A ground-state bootstrap for the XZ chain with second-neighbour bonds

Each site n ∈ ℤ has a spin ½, with Pauli matrices Xₙ, Yₙ, Zₙ, and

H = Σₙ [−XₙXₙ₊₁ − 0.75 ZₙZₙ₊₁ + XₙXₙ₊₂ + ZₙZₙ₊₂].

Without a trial state, bound ⟨YₙYₙ₊₁⟩ and the energy per site, e, in every translation-invariant ground state.

Bounds are rounded outwards (lower ones down, upper ones up). Widths and percentages come from the printed bounds.

A ground state is stationary and no local operator A can lower its energy, so ⟨[H, A]⟩ = 0 and ⟨A†[H, A]⟩ ≥ 0. Here

[H, Xₙ] = 2i(−0.75Zₙ₋₁Yₙ − 0.75YₙZₙ₊₁ + Zₙ₋₂Yₙ + YₙZₙ₊₂),
[H, Yₙ] = 2i(−Xₙ₋₁Zₙ + 0.75Zₙ₋₁Xₙ + 0.75XₙZₙ₊₁ − ZₙXₙ₊₁ + Xₙ₋₂Zₙ − Zₙ₋₂Xₙ − XₙZₙ₊₂ + ZₙXₙ₊₂),
[H, Zₙ] = 2i(Xₙ₋₁Yₙ + YₙXₙ₊₁ − Xₙ₋₂Yₙ − YₙXₙ₊₂).

A semidefinite program over locally translation-invariant density matrices on four spins gives only ⟨YₙYₙ₊₁⟩ ≥ −1. Each line adds one equation, or the real part of one inequality, rescaled and with its strings translated to the origin. It was picked for its gain and brevity, from up to 12 violated ones tried at that step. Its value at the previous optimum and the program's new bound follow. Any last steps that gained almost nothing are left out.
- A = Z₁ − Z₂: ⟨2X₁X₂ + Y₁Y₂ − 2X₁X₃⟩ ≥ 0 (was −1.00), and now ⟨YₙYₙ₊₁⟩ ≥ −0.927.
- A = X₁ − X₂: ⟨3Y₁Y₂ + 6Z₁Z₂ − 8Z₁Z₃⟩ ≥ 0 (was −4.02), and now ⟨YₙYₙ₊₁⟩ ≥ −0.803.

Starting afresh from ⟨YₙYₙ₊₁⟩ ≤ 1:
- A = Z₁ + 2Z₂ − 2iX₁Y₂: ⟨13X₁X₂ − 2Y₁Y₂ + Z₁Z₂ − 13X₁X₃ − 8Z₁Z₃ + 4X₁X₄⟩ ≥ 4 (was −2.00), and now ⟨YₙYₙ₊₁⟩ ≤ 0.856.
- A = 2X₁ + 2X₂ + iY₁Z₂: ⟨2X₁X₂ + 12Y₁Y₂ − 35Z₁Z₂ + 8X₁X₃ + 42Z₁Z₃ − 8Z₁Z₄⟩ ≤ −6 (was 25.92), and now ⟨YₙYₙ₊₁⟩ ≤ 0.736.
- A = 2Z₁ + 2Z₂ − iY₁X₂: ⟨44X₁X₂ − 16Y₁Y₂ − 5Z₁Z₂ − 44X₁X₃ − 8Z₁Z₃ + 8X₁X₄⟩ ≥ 8 (was −0.44), and now ⟨YₙYₙ₊₁⟩ ≤ 0.679.

Starting afresh from e ≤ 2.601:
- A = Z₁ − iY₁X₂: ⟨12X₁X₂ + 3Z₁Z₂ − 12X₁X₃ − 8Z₁Z₃ + 4X₁X₄⟩ ≥ 4 (was −27.86), and now e ≤ 0.237.
- A = X₁ + 2iY₁Z₂ + 2iZ₁Y₂: ⟨6X₁X₂ + 12Y₁Y₂ − 35Z₁Z₂ + 32X₁X₃ + 42Z₁Z₃ + 32X₁X₄ − 8Z₁Z₄⟩ ≤ −6 (was 59.02), and now e ≤ −0.063.
- A = 2X₁ − 2X₂ + iY₁Z₂: ⟨10X₁X₂ + 12Y₁Y₂ + 35Z₁Z₂ − 8X₁X₃ − 42Z₁Z₃ + 8Z₁Z₄⟩ ≥ 6 (was −23.41), and now e ≤ −0.102.

The state may be averaged over complex conjugation and over the Pauli strings that commute with H, which settles many equations. With the remaining ones that fit the window (for single strings A within it), and the inequalities of all A on k adjacent spins, the bounds are as follows. Widths are those of e, relative to the estimate |e| ≈ 1.33506 from the trial state below.

spins | k | equations | ⟨YₙYₙ₊₁⟩ | e | width / |e| | time
3 | 1 | 0 | −1 to 1 | −2.001 to 0.001 | 150% | 0.07 s
4 | 2 | 0 | −0.761 to 0.611 | −2.001 to −0.361 | 123% | 0.08 s
5 | 3 | 6 | −0.518 to 0.324 | −1.477 to −0.566 | 68% | 0.2 s
6 | 4 | 18 | −0.396 to 0.165 | −1.4609 to −0.840 | 47% | 6 s

A matrix-product state of bond dimension 32 has ⟨YₙYₙ₊₁⟩ = −0.0814 and proves e ≤ −1.33506. On six spins:

conditions | ⟨YₙYₙ₊₁⟩
equations only | −0.742 to 0.989
equations, k = 1 | −0.742 to 0.971
equations, k = 2 | −0.619 to 0.513
equations, k = 3 | −0.482 to 0.267
equations, k = 4 | −0.396 to 0.165
e ≤ −1.33506 only | −0.309 to 0.160
equations, k = 4, e ≤ −1.33506 | −0.260 to 0.112

On six spins positivity alone gives e ≥ −1.4679, and commutators raise that to −1.4609, closing about 5% of its gap to −1.33506. Without a trial state, the best bounds are −0.396 ≤ ⟨YₙYₙ₊₁⟩ ≤ 0.165 and −1.4609 ≤ e ≤ −0.840. They come from the first table's row for six spins. The programs' certificates are not printed.